Order of two Bloch levels at k = (1/2, 1/2, 0) in a body-centred orthorhombic lattice with space group I2₁2₁2₁

A particle in the infinite continuum has H = −∇² + V, with

V = 0.4 C₁ + 0.4 C₂ − 0.4 C₃
C₁ = sin x cos y
C₂ = cos x sin z
C₃ = sin y cos z

The coordinates are the phases bᵢ·r of the conventional cell's reciprocal basis, so ∇² = ∂x² + 1.5∂y² + 2∂z², with energies in units of ħ²b₁²/2m. Reciprocal vectors G = (h, j, l) have integer entries with h + j + l even, and |G|² = h² + 1.5j² + 2l².

At Bloch vector k = (1/2, 1/2, 0), sector A is even under (x, y, z) → (−x, −y + π, z). Sector B is odd under (−x, −y + π, z). Bound their lowest levels, E_A and E_B, and Δ = E_B − E_A.

Bounds are rounded outwards (lower ones down, upper ones up), and each term in a sum's upper bound is rounded up. Percentages, and bounds on Δ for this V, come from the printed numbers.

Term by term V ≥ −(0.4×1 + 0.4×1 + 0.4×1) = −1.2, and subdividing the cell proves V ≥ v = −0.601.

Sector A has symmetrized waves of kinetic energy 0.625, 2.625, 2.625, …, of which ten are needed.

function | kinetic energy t | mean square
f₁ = cos(x/2 + y/2) + sin(x/2 + y/2) | 0.625 | 1
f₂ = cos(3x/2 − y/2) − sin(3x/2 − y/2) | 2.625 | 1
f₃ = cos(x/2 − y/2 + z) − sin(x/2 − y/2 − z) | 2.625 | 1
f₄ = sin(x/2 − y/2 + z) − cos(x/2 − y/2 − z) | 2.625 | 1
f₅ = cos(x/2 − 3y/2) + sin(x/2 − 3y/2) | 3.625 | 1
f₆ = cos(3x/2 + y/2 + z) + sin(3x/2 + y/2 − z) | 4.625 | 1
f₇ = sin(3x/2 + y/2 + z) + cos(3x/2 + y/2 − z) | 4.625 | 1
f₈ = cos(3x/2 + 3y/2) − sin(3x/2 + 3y/2) | 5.625 | 1
f₉ = cos(x/2 + 3y/2 + z) − sin(x/2 + 3y/2 − z) | 5.625 | 1
f₁₀ = sin(x/2 + 3y/2 + z) − cos(x/2 + 3y/2 − z) | 5.625 | 1

C₁f₁ = (1/4) f₁ − (1/4) f₂ + (1/4) f₅ − (1/4) f₈
C₂f₁ = (1/4) f₃ + (1/4) f₄ − (1/4) f₆ + (1/4) f₇
C₃f₁ = (1/4) f₃ − (1/4) f₄ − (1/4) f₉ + (1/4) f₁₀
Vf₁ = 0.1 f₁ − 0.1 f₂ + 0.2 f₄ + 0.1 f₅ − 0.1 f₆ + 0.1 f₇ − 0.1 f₈ + 0.1 f₉ − 0.1 f₁₀

So f₁ has energy θ = 0.625 + 0.1 = 0.725, and squared couplings (after normalization) w₂ = 0.1² = 0.01, w₄ = 0.2² = 0.04, w₅ = 0.1² = 0.01, w₆ = 0.1² = 0.01, w₇ = 0.1² = 0.01, w₈ = 0.1² = 0.01, w₉ = 0.1² = 0.01 and w₁₀ = 0.1² = 0.01. W = V − v is nonnegative with mean 0.701 in f₁, so Cauchy–Schwarz gives W ≥ |Wf₁⟩⟨Wf₁|/⟨f₁, Wf₁⟩ (Aronszajn). This rank-one term lifts the lowest level of −∇² + v from 0.024 to at least E, for any E between that and the next level, 2.024, at which Σ w/(t + v − E) ≤ 0.701²/(E − 0.024) − 0.701. At E = 0.674 the left side is 0.05/1.35 + 0.01/2.35 + 0.02/3.35 + 0.03/4.35 ≤ 0.0371 + 0.0043 + 0.0060 + 0.0069 = 0.0543 and the right is at least 0.055, so E_A ≥ 0.674. V averages −0.1 in f₄, so f₁ + u f₄ has energy (0.725 + 0.4 u + 2.525 u²)/(1 + u²), and u = −0.11 gives E_A ≤ 0.704.

Sector B starts at t = 0.625, 2.625, 2.625, …, of which ten are needed.

function | t | mean square
g₁ = cos(x/2 + y/2) − sin(x/2 + y/2) | 0.625 | 1
g₂ = cos(3x/2 − y/2) + sin(3x/2 − y/2) | 2.625 | 1
g₃ = cos(x/2 − y/2 + z) + sin(x/2 − y/2 − z) | 2.625 | 1
g₄ = sin(x/2 − y/2 + z) + cos(x/2 − y/2 − z) | 2.625 | 1
g₅ = cos(x/2 − 3y/2) − sin(x/2 − 3y/2) | 3.625 | 1
g₆ = cos(3x/2 + y/2 + z) − sin(3x/2 + y/2 − z) | 4.625 | 1
g₇ = sin(3x/2 + y/2 + z) − cos(3x/2 + y/2 − z) | 4.625 | 1
g₈ = cos(3x/2 + 3y/2) + sin(3x/2 + 3y/2) | 5.625 | 1
g₉ = cos(x/2 + 3y/2 + z) + sin(x/2 + 3y/2 − z) | 5.625 | 1
g₁₀ = sin(x/2 + 3y/2 + z) + cos(x/2 + 3y/2 − z) | 5.625 | 1

C₁g₁ = −(1/4) g₁ + (1/4) g₂ − (1/4) g₅ + (1/4) g₈
C₂g₁ = −(1/4) g₃ + (1/4) g₄ + (1/4) g₆ + (1/4) g₇
C₃g₁ = −(1/4) g₃ − (1/4) g₄ + (1/4) g₉ + (1/4) g₁₀
Vg₁ = −0.1 g₁ + 0.1 g₂ + 0.2 g₄ − 0.1 g₅ + 0.1 g₆ + 0.1 g₇ + 0.1 g₈ − 0.1 g₉ − 0.1 g₁₀

Here θ = 0.625 − 0.1 = 0.525, and w₂ = 0.1² = 0.01, w₄ = 0.2² = 0.04, w₅ = 0.1² = 0.01, w₆ = 0.1² = 0.01, w₇ = 0.1² = 0.01, w₈ = 0.1² = 0.01, w₉ = 0.1² = 0.01 and w₁₀ = 0.1² = 0.01. Now W has mean 0.501, and E = 0.48 lies between 0.024 and 2.024. The sum is 0.05/1.544 + 0.01/2.544 + 0.02/3.544 + 0.03/4.544 ≤ 0.0324 + 0.0040 + 0.0057 + 0.0067 = 0.0488, against 0.501²/0.456 − 0.501 ≥ 0.0494, so E_B ≥ 0.48. V averages 0.1 in g₄, so g₁ + u g₄ has energy (0.525 + 0.4 u + 2.725 u²)/(1 + u²), and u = −0.09 gives E_B ≤ 0.507.

So far −0.224 ≤ Δ ≤ −0.167, which already puts B lower. Now let P project on a sector's n functions of least kinetic energy, listed above or not. Ritz's upper bound ignores the rest. Schur's lower bound keeps the couplings to them, but lowers V to −0.601 among them. Aronszajn's lowers W = V + 0.601 ≥ 0 to WP(PWP)⁻¹PW, and also bounds the second level, which Temple's inequality needs.

sector | n | Ritz (upper) | Schur | Aronszajn | Temple | (upper − best lower)/splitting | time
A | 1 | 0.725 | 0.670 | 0.674 | 0.640 | 26% | 3 ms
A | 4 | 0.697 | 0.680 | 0.680 | 0.663 | 8.8% | 3 ms
A | 10 | 0.68300 | 0.68282 | 0.68282 | 0.68220 | 0.093% | 3 ms
A | 28 | 0.6828413 | 0.6828344 | 0.6828344 | 0.6827907 | 0.0036% | 5 ms
A | 63 | 0.68283475 | 0.68283473 | 0.68283473 | 0.68283463 | 1.0×10⁻⁵% | 12 ms
B | 1 | 0.525 | 0.476 | 0.480 | 0.451 | 23% | 4 ms
B | 4 | 0.504 | 0.486 | 0.487 | 0.471 | 8.8% | 4 ms
B | 10 | 0.48886 | 0.48873 | 0.48873 | 0.48836 | 0.067% | 5 ms
B | 28 | 0.4887476 | 0.4887398 | 0.4887399 | 0.4886975 | 0.0040% | 7 ms
B | 63 | 0.48874018 | 0.48874017 | 0.48874017 | 0.48874010 | 5.2×10⁻⁶% | 13 ms

Hence −0.19409458 ≤ Δ ≤ −0.19409455, and B is lower. Among all the levels at this k (uncertified), E_A is band 2 and E_B is band 1.

First-order perturbation theory gives Δ = −0.2. Second order gives 0.725 − 0.05/2 − 0.01/3 − 0.02/4 − 0.03/5 ≈ 0.6857 for A, which is provably too high, by about 1.5% of |Δ|. For B it gives 0.525 − 0.05/2 − 0.01/3 − 0.02/4 − 0.03/5 ≈ 0.4857, which is provably too low, by about 1.6% of |Δ|.

By Hellmann–Feynman, ⟨C⟩ is a level's slope in that term's amplitude. The means in the converged states are uncertified, and the last column is proved.

term | mean in f₁ | in state A | in g₁ | in state B | Δ without the term
C₁ | 1/4 | 0.19 | −1/4 | −0.29 | [−0.000001, 0.000001]
C₂ | 0 | −0.08 | 0 | −0.07 | [−0.198, −0.197]
C₃ | 0 | 0.08 | 0 | 0.06 | [−0.197, −0.196]